Bounds on the pair-binding energy of a ring of 11 sites in the attractive Hubbard model

The 11 sites have one orbital each, and the 11 bonds are 1–2–…–11 and 1–11. The Hamiltonian is H = −t Σ hᵢⱼ + U Σ nᵢ↑nᵢ↓, where hᵢⱼ = Σσ (c†ᵢσ cⱼσ + h.c.) hops along a bond. Here t = 1 and U = −1, so energies are in units of t.

E(N) is the lowest energy of this finite lattice model with N electrons and any spin. We bound Δ = E(12) + E(10) − 2E(11).

Bounds are rounded outwards (lower ones down, upper ones up). Differences and percentages come from the printed numbers.

The one-electron levels are −2, −1.6825 (twice), −0.8308 (twice), 0.2846 (twice), 1.3097 (twice) and 1.9190 (twice), so 11 free electrons leave an open shell, with one in the two orbitals at 0.2846.

energy | N = 10 | N = 11 | N = 12 | second difference
free electrons | −14.0532 | −13.7686 | −13.4840 | 0.0000
least interaction energy | −5 | −5 | −6 | −1
best determinant found (upper bounds) | −16.326 | −16.506 | −16.824 | −0.138
Lanczos vector (upper bounds) | −16.509 | −16.683 | −17.064 | −0.207

The Lanczos vectors have spins 0, 1/2 and 0. To prove Δ < 0, a lower bound on E(11) must exceed the mean of its neighbours' upper bounds, −16.7865. For each N we minimize ⟨H⟩ over moments for which ⟨A†B⟩ is a positive semidefinite matrix and ⟨A†(Σnᵢ − N)⟩ = 0, averaging over the 22 permutations of the sites that preserve H, and verify the dual solution in interval arithmetic. For N = 11 every multiplet has a member with total Sᶻ = ½, so that is fixed too. Rung 0 draws A and B from 1, cᵢσ, nᵢ, nᵢ↑nᵢ↓, cᵢ↑cᵢ↓ and the spins Sᵢ, and each later rung adds a family, all together with adjoints, spin-rotated images and i ↔ j.

rung | added | most moments | seconds | E(10) ≥ | E(11) ≥ | E(12) ≥ | Δ ≥ | Δ ≤
0 | – | 53 | 0.2 | −19.054 | −18.769 | −19.485 | −5.173 | 3.965
1 | nᵢ↓cᵢ↑ on the 11 sites | 73 | 0.2 | −16.657 | −16.982 | −17.443 | −0.734 | 0.391
2 | c†ⱼ↓cᵢ↑cᵢ↓ on the 11 bonds | 138 | 0.4 | −16.647 | −16.954 | −17.433 | −0.714 | 0.335
3 | nᵢcⱼ↑ on the 11 bonds | 235 | 0.8 | −16.592 | −16.835 | −17.232 | −0.458 | 0.097
4 | c†ᵢσ cⱼσ′ and cᵢσ cⱼσ′ on the 11 bonds | 338 | 1.3 | −16.591 | −16.834 | −17.231 | −0.456 | 0.095
5 | c†ₖ↓cᵢ↑cᵢ↓ on the 11 pairs i, k two bonds apart | 461 | 1.7 | −16.572 | −16.806 | −17.224 | −0.430 | 0.039
6 | nᵢcₖ↑ on the 11 pairs i, k two bonds apart | 606 | 2.6 | −16.559 | −16.777 | −17.211 | −0.404 | −0.019
7 | Sᶻᵢcⱼ↑ + S⁻ᵢcⱼ↓ on the 11 bonds | 794 | 5.2 | −16.536 | −16.759 | −17.195 | −0.365 | −0.055
8 | the spin-½ parts of c†cc, one factor per site, on the 11 connected triples | 1504 | 27 | −16.523 | −16.726 | −17.143 | −0.300 | −0.121

Rung 6 is the first to prove Δ < 0, so no chemical potential makes N = 11 the ground state. Moving one electron between two separate copies that hold 11 each lowers their total energy by 0.121 to 0.300. The last brackets on the three energies are 0.014, 0.043 and 0.079 wide, which makes that on Δ 0.179 wide, or 86% of the trial states' |Δ|.

Rung 8 gives these bounds when it is told less about the sector. With only the mean number fixed, it admits an equal mixture of 10 and 12 electrons, so no list of operators could prove Δ < 0.

rung 8 with | E(10) ≥ | E(11) ≥ | E(12) ≥ | Δ ≥ | Δ ≤
no condition on Sᶻ | −16.523 | −16.870 | −17.143 | −0.300 | 0.167
only ⟨Σnᵢ⟩ = N | −16.523 | −16.870 | −17.143 | −0.300 | 0.167

These are some of the last rung's uncertified moments, with the symmetry-averaged trial states' in brackets.

moment | N = 10 | N = 11 | N = 12
⟨n₁⟩ | 0.909 (0.909) | 1.000 (1.000) | 1.091 (1.091)
Σ⟨nᵢ↑nᵢ↓⟩ | 2.674 (2.644) | 3.179 (3.100) | 3.868 (3.798)

Around other electron numbers, rung 8 gives:

N | E(N) ≥ | E(N) ≤ | Δ ≥ | trial Δ | Δ ≤
7 | −12.841 | −12.796 | – | – | –
8 | −14.196 | −14.133 | 0.172 | 0.257 | 0.383
9 | −15.253 | −15.213 | −0.293 | −0.216 | −0.136
10 | −16.523 | −16.509 | 1.039 | 1.122 | 1.150
11 | −16.726 | −16.683 | −0.300 | −0.207 | −0.121
12 | −17.143 | −17.064 | 0.168 | 0.255 | 0.413
13 | −17.234 | −17.190 | −0.308 | −0.216 | −0.128
14 | −17.545 | −17.532 | 0.955 | 1.034 | 1.060
15 | −16.875 | −16.840 | – | – | –